Casimir bounds for spins 5/2 on an octagonal prism

All 16 sites have spin s = 5/2. H = Σ J Sᵢ·Sⱼ over 24 bonds:
J = 1 on the path 1–2–…–8, the path 9–10–…–16, 1–8, 1–9, 2–10, 3–11, 4–12, 5–13, 6–14, 7–15, 8–16, 9–16
Bound E₀, the lowest of its 2.8×10¹² energies, by splitting H into solvable pieces.

Bounds, including those in the coupled state's steps, are rounded outwards (lower ones down, upper ones up). Gaps, the slack and its shares come from the printed numbers.

If H is a sum of pieces, E₀ is at least the sum of their lowest eigenvalues. S(A) sums the spins on the sites A, so S(A)² = Σ s(s+1) + 2Σ Sᵢ·Sⱼ. Two such spins of sizes a and b, coupled to c (written a ⊗ b → c), have S(A)·S(B) = [c(c+1) − a(a+1) − b(b+1)]/2. Images are under the 32 symmetries generated by (1 2)(3 8)(4 7)(5 6)(9 10)(11 16)(12 15)(13 14), (1 8 7 6 5 4 3 2)(9 16 15 14 13 12 11 10) and (1 9)(2 10)(3 11)(4 12)(5 13)(6 14)(7 15)(8 16).

Minimizing each bond, E₀ ≥ −24×(5/2)×(5/2 + 1) = −210. That would need S₁·S(2,8,9) = −3×8.75 = −26.25, below its minimum −21.25.

A star is a site with some of its neighbours. A linear program shares the couplings among stars:
  0.5 S₁·S(2,8,9) ≥ −0.5×(5/2)×(15/2 + 1) = −10.625 [16 images]
Pairs in several pieces get their full J: 2×0.5 = 1 on 1–2, 1–9 (and pairs equivalent by symmetry). So E₀ ≥ −16×10.625 = −170. Bicliques such as S(1,10)·S(2,9) gain nothing.

Any state's mean energy bounds E₀ from above. A collinear state with 2, 4, 6, 8, 9, 11, 13, 15 down satisfies every bond and gives −24×6.25 = −150. In a coupled state Sᵢ acts as gᵢS(A) (projection theorem), with g = 1 at first. Joining A to B adds the energy K times the product S(A)·S(B), where K = Σ J gᵢgⱼ over the bonds between them:
  Align S(2,8,9) to 15/2: g = 1/3.
  Align S(3,12) to 5: g = 1/2.
  Align S(4,13) to 5: g = 1/2.
  Align S(7,14,16) to 15/2: g = 1/3.
  S₁ with S(2,8,9), 5/2 ⊗ 15/2 → 5: product (30 − 8.75 − 63.75)/2 = −21.25, K = 3×1×(1/3) = 1, energy −21.25; g scales by (8.75 − 21.25)/30 = −5/12 and 17/12.
  S(1,2,8,9) with S₁₁, 5 ⊗ 5/2 → 15/2: product (63.75 − 30 − 8.75)/2 = 12.5, K = 0, energy 0; g scales by (30 + 12.5)/63.75 = 2/3 and 1/3.
  S(7,14,16) with S₁₅, 15/2 ⊗ 5/2 → 5: product (30 − 63.75 − 8.75)/2 = −21.25, K = 3×1×(1/3) = 1, energy −21.25; g scales by (63.75 − 21.25)/30 = 17/12 and −5/12.
  S₅ with S(7,14,15,16), 5/2 ⊗ 5 → 15/2: product (63.75 − 8.75 − 30)/2 = 12.5, K = 0, energy 0; g scales by (8.75 + 12.5)/63.75 = 1/3 and 2/3.
  S(5,7,14,15,16) with S₆, 15/2 ⊗ 5/2 → 5: product (30 − 63.75 − 8.75)/2 = −21.25, K = 1×(1/3) + 2×1×(17/54) = 26/27, energy −1105/54; g scales by (63.75 − 21.25)/30 = 17/12 and −5/12.
  S(1,2,8,9,11) with S₁₀, 15/2 ⊗ 5/2 → 5: product (30 − 63.75 − 8.75)/2 = −21.25, K = 2×1×(17/54) + 1×(1/3) = 26/27, energy −1105/54; g scales by (63.75 − 21.25)/30 = 17/12 and −5/12.
  S(3,12) with S(5,6,7,14,15,16), 5 ⊗ 5 → 10: product (110 − 30 − 30)/2 = 25, K = 0, energy 0; g scales by 1/2 and 1/2.
  S(1,2,8,9,10,11) with S(4,13), 5 ⊗ 5 → 10: product (110 − 30 − 30)/2 = 25, K = 0, energy 0; g scales by 1/2 and 1/2.
  S(1,2,4,8,9,10,11,13) with S(3,5,6,7,12,14,15,16), 10 ⊗ 10 → 0: product (0 − 110 − 110)/2 = −110, K = 2×1×(289/1296)×(1/4) + 3×1×(1/4)×(1/4) + 4×1×(17/72)×(1/4) + 3×1×(289/1296)×(289/1296) > 0.68428, energy < −75.27.
So E₀ ≤ −2×21.25 − 2×1105/54 − 75.27 < −158.69, with S = 0.

method | certified E₀ | relative gap to −165.30
24 bonds | ≥ −210.00 | 27%
+ 64 stars | ≥ −170.00 | 2.8%
+ 8 bicliques | ≥ −170.00 | 2.8%
+ mixtures of S(A)², S(B)², S(A)·S(B) on pairs, ≤ 6 connected sites, stars or bicliques (<0.1 s) | ≥ −170.00 | 2.8%
SDP, ⟨O†O⟩ ≥ 0 for O linear in the spins (9 moments, <0.1 s) | ≥ −210.01 | 27%
SDP, O quadratic (296 moments, 0.4 s) | ≥ −165.60 | 0.18%
collinear | ≤ −150.00 | 9.3%
coupled | ≤ −158.69 | 4.0%
matrix-product state (80 multiplets kept, S = 0, 4 s) | ≤ −165.30 | 0

Uncertified ⟨Sᵢ·Sⱼ⟩, averaged over images, in the matrix-product state (coupled state in brackets): −6.85 (−6.61) on 1–2, −6.97 (−6.61) on 1–9. The last split's slack, −165.3 + 170 = 4.7, divides among its pieces by how far their means in that state (from unrounded correlations) exceed their minima:
piece | mean | minimum | share with images
0.5 S₁·S(2,8,9) | −10.331 | −10.625 | 100%